Stark shift of indene at 60 kV/cm

Treat indene (SMILES C1=Cc2ccccc2C1) as a rigid rotor with principal axes a, b and c, ignoring nuclear spin. Its calculated dipole (B3LYP/def2-SVPD) is 0.61 D along the a axis and 0.4 D along the b axis. With no angular momentum about the field, a state is a function of the field's direction n = (x, y, z) in the frame (a, b, c). In GHz, with its rounded rotational constants, a coupling of 0.5034 per D·kV/cm and L = −i n×∇ on the unit sphere,

H = 3.76 L_x² + 1.57 L_y² + 1.12 L_z² − 18.4x − 12.1y.

Bound its lowest eigenvalue E, and how well 60 kV/cm orients the dipole. All claims are about this model, not about experiment.

Bounds, including derived ones and any figure marked "at least", are rounded outwards (lower ones down, upper ones up), and the field term's minimum is rounded down. Gaps and percentages come from the printed bounds.

The field term alone gives E ≥ −22.0221. To use the kinetic energy, take Barta's bound E ≥ min Hψ/ψ with ψ = exp(k·n). The linear part of this local energy is (2.69k_x − 18.4)x + (4.88k_y − 12.1)y, when k_z = 0, and the rest is −3.76(n×k)_x² − 1.57(n×k)_y² − 1.12(n×k)_z². Cancelling the linear part, with k ≈ (6.84, 2.48, 0), proves E ≥ −96.6, worse than before. The better choice k = (1.9, 1, 0) has

Hψ/ψ ≈ −13.289x − 7.22y − 1.12x² + 4.256xy − 4.043y² − 9.428z².

Add 9.43(x² + y² + z² − 1), which is zero, and complete the squares:

8.31(x + 0.2561y − 0.7996)² + 4.842(y − 0.3942)² + 0.0023z² − 15.495.

Done in exact fractions, this gives E ≥ −15.50.

From above, k = (2.3, 1.2, 0) has |⟨n⟩| = coth 2|k| − 1/(2|k|) = 0.8073265, with |k| = 2.594224, and energy (0.8073265/2.594224)(1.345·2.3² + 2.44·1.2² − 18.4·2.3 − 12.1·1.2). Hence E ≤ −14.381.

For a convergent ladder, keep the spherical harmonics up to J, and within the rest replace the field term by its minimum, about −22.0221. That lowers H and leaves only shell J + 1 coupled; higher shells lie above 1.12(J + 2)(J + 3) − 22.0221. At J = 0 the coupled levels solve E = −18.4²/[3(−19.33 − E)] − 12.1²/[3(−17.14 − E)], the rest of shell 1 lies at −16.69, and the bound is the least of all these.

J | lower | Ritz (upper) | gap/|E| | time
0 | −26 | 0 | 180% | 4 ms
1 | −20.8 | −11.1 | 67% | 4 ms
2 | −15.8 | −13.8 | 14% | 5 ms
3 | −14.50 | −14.37 | 0.90% | 6 ms
4 | −14.4346 | −14.4294 | 0.036% | 6 ms
5 | −14.43260 | −14.43246 | 0.00097% | 9 ms
6 | −14.432557 | −14.432554 | 2.1×10⁻⁵% | 10 ms
7 | −14.432557 | −14.432556 | 6.9×10⁻⁶% | 10 ms

So the exponentials miss E by 7.4% from below and 0.36% from above, and the ladder passes them at J = 3 and J = 4. Second-order perturbation theory, −(18.4²/2.69 + 12.1²/4.88)/3 = −52.0, is too low by at least 37. Harmonic libration about the field, with quanta 7.023 and 9.913, gives half their sum less 22.0221, or −13.55, too high by at least 0.88. Taken alone, the dipole along a gives [−12.063, −12.062] and the dipole along b gives [−5.7748, −5.7747]; their sum is too low by at least 3.4.

E is concave in the field, and its slope against the relative field is −√(18.4² + 12.1²)⟨cos⟩, for the angle between dipole and field. At 59.4 and 60.6 kV/cm it is at least −14.25497 and −14.61037, against at most −14.43255 midway. So (−14.25497 + 14.43255)/0.01 ≤ √(18.4² + 12.1²)⟨cos⟩ ≤ (−14.43255 + 14.61037)/0.01, and for indene ⟨cos⟩ lies in [0.8063, 0.8075]. The last Ritz state has ⟨n⟩ = (0.719, 0.375, 0), uncertified, for a dipole along (0.836, 0.549, 0). The next eigenvalue of this H, 2.69 above E without a field, lies in [−6.057676, −6.057674] by the last row's matrices, which is 8.37488 to 8.37489 above it.

Gaps and ratios use the printed bounds unless stated. Intermediate decimals and uncertified values are each rounded from full precision. The comparisons with E use the table's best bounds, which are tighter than the worked exponentials'.